Quantum free energy of scalar vibrations on the bilayer honeycomb lattice with two types of bond at T = 1/2

The infinite bilayer honeycomb lattice has sites A, B, C and D in each cell (r₁,r₂). With a bare letter meaning cell 0, the bonds of type 1 are the translates of A–C, A–C(−1,0), A–C(0,−1), B–D, B–D(−1,0) and B–D(0,−1); those of type 2 are the translates of A–B and C–D. Each site has one displacement u, with mass 4 on A and 1 on B, C, D. Bonds have energy ½κ(u − u′)², with κ = 2 on type 1 and 1 on type 2. With ħ and Boltzmann's constant 1, bound W, the excess of the quantum over the classical free energy per mode.

Bounds are rounded outwards (lower ones down, upper ones up), and the gaps between them come from the printed numbers.

W is the mean of g = T ln(sinh y/y), y = √x, over the eigenvalues x = ω² of D, the matrix of force constants with each row divided by the mass of its site. As a sum of T ln(1 + x/ν²) over Matsubara frequencies ν, g(x) has derivatives of alternating sign. The largest absolute row sum of D is 14, so x ≤ 14.

Site A has three springs of 2 to mass 1 and one spring of 1 to mass 1, so Dᵢᵢ = 7/4 and (D²)ᵢᵢ = (7/4)² + 3×1 + 1/4 = 101/16.
Site B has three springs of 2 to mass 1 and one spring of 1 to mass 4, so Dᵢᵢ = 7 and (D²)ᵢᵢ = 7² + 3×4 + 1/4 = 245/4.
Site C has three springs of 2 to mass 4 and one spring of 1 to mass 1, so Dᵢᵢ = 7 and (D²)ᵢᵢ = 7² + 3×1 + 1 = 53.
Site D has three springs of 2 to mass 1 and one spring of 1 to mass 1, so Dᵢᵢ = 7 and (D²)ᵢᵢ = 7² + 3×4 + 1 = 62.

For k = 0, 1, …, the moments mₖ = ⟨xᵏ⟩ begin 1, 91/16, 2921/64, 106603/256, 4173713/1024, 171683491/4096. The means of (14 − x)xᵏ begin 133/16, 2175/64, 56973/256, 1796055/1024, 62044437/4096.

A Gauss, Radau or Lobatto rule replaces the spectrum by a few weighted nodes with the same moments up to order K, fixing none, one or both ends of x's range as nodes. The others are the roots of a polynomial that is orthogonal under the weight which vanishes at those ends. The rule integrates a Hermite interpolant of g, whose remainder has one sign, so rules with a node at 0 give lower bounds and the others upper bounds.
K = 1: Lobatto gives (19/32) g(0) + (13/32) g(14), so W ≥ 0.351.
   Gauss gives g(91/16), so W ≤ 0.408.
K = 2: Radau gives 0.29125 g(0) + 0.70875 g(2921/364), so W ≥ 0.3880.
   Radau gives 0.8387 g(2175/532) + 0.1613 g(14) ≈ 0.2546 + 0.1394, so W ≤ 0.3940.
K = 3: Lobatto gives 0.2231 g(0) + 0.696455 g(6.54862) + 0.080477 g(14) ≈ 0 + 0.320455 + 0.069549, so W ≥ 0.39000.
   Gauss, from the roots of 13612x² − 160601x + 292158, gives 0.52899 g(2.2471) + 0.47101 g(9.5513) ≈ 0.09255 + 0.29838, so W ≤ 0.39093.
K = 4: Radau, from the roots of 64924x² − 950285x + 2872278, gives 0.1500 g(0) + 0.512410 g(4.26574) + 0.3376380 g(10.37114) ≈ 0 + 0.161591 + 0.228947, so W ≥ 0.39053.
   Radau, from the roots of 59308x² − 598745x + 860022, gives 0.436967 g(1.7343) + 0.5236584 g(8.361206) + 0.0393748 g(14) ≈ 0.059858 + 0.296795 + 0.034028, so W ≤ 0.39069.
K = 5: Lobatto, from the roots of 191116x² − 2359665x + 5588906, gives 0.1125 g(0) + 0.43013 g(3.1956) + 0.431200 g(9.15116) + 0.026214 g(14) ≈ 0 + 0.104346 + 0.263601 + 0.022654, so W ≥ 0.390601.
   Gauss, from the roots of 107676x³ − 2089633x² + 10823261x − 11023362, gives 0.3561413 g(1.342286) + 0.45340568 g(6.7275961) + 0.19045302 g(11.336792) ≈ 0.03819264 + 0.21353217 + 0.13890224, so W ≤ 0.390628.

Gaps are relative to the last row's midpoint, W ≈ 0.391.
K | W ≥ | W ≤ | gap/W
6 | 0.3906174 | 0.3906215 | 0.0010%
7 | 0.39061893 | 0.39061969 | 0.00019%
8 | 0.39061935 | 0.39061949 | 3.6×10⁻⁵%
These rules and 20 exact moments took 0.1 s. The Wigner–Kirkwood series begins with about 0.4740 − 0.1268 + 0.07344 − 0.05391 ≈ 0.3667. At K = 8, knowing only x ≤ 28 gives W ≤ 0.39061957, and having no ceiling W ≤ 0.39061969, which multiply the gap by 1.6 and 2.4.

Doubling the mass of every C changes the moments to 1, 77/16, 2269/64, 82187/256, 3308161/1024, …, and K = 8 then gives 0.33577128 ≤ W′ ≤ 0.33577142. The reduced isotopic partition-function ratio r per C has ln r = 4(W − W′)/T, so 0.4387834 ≤ ln r ≤ 0.4387857, where Bigeleisen and Mayer's first-order formula gives 0.583.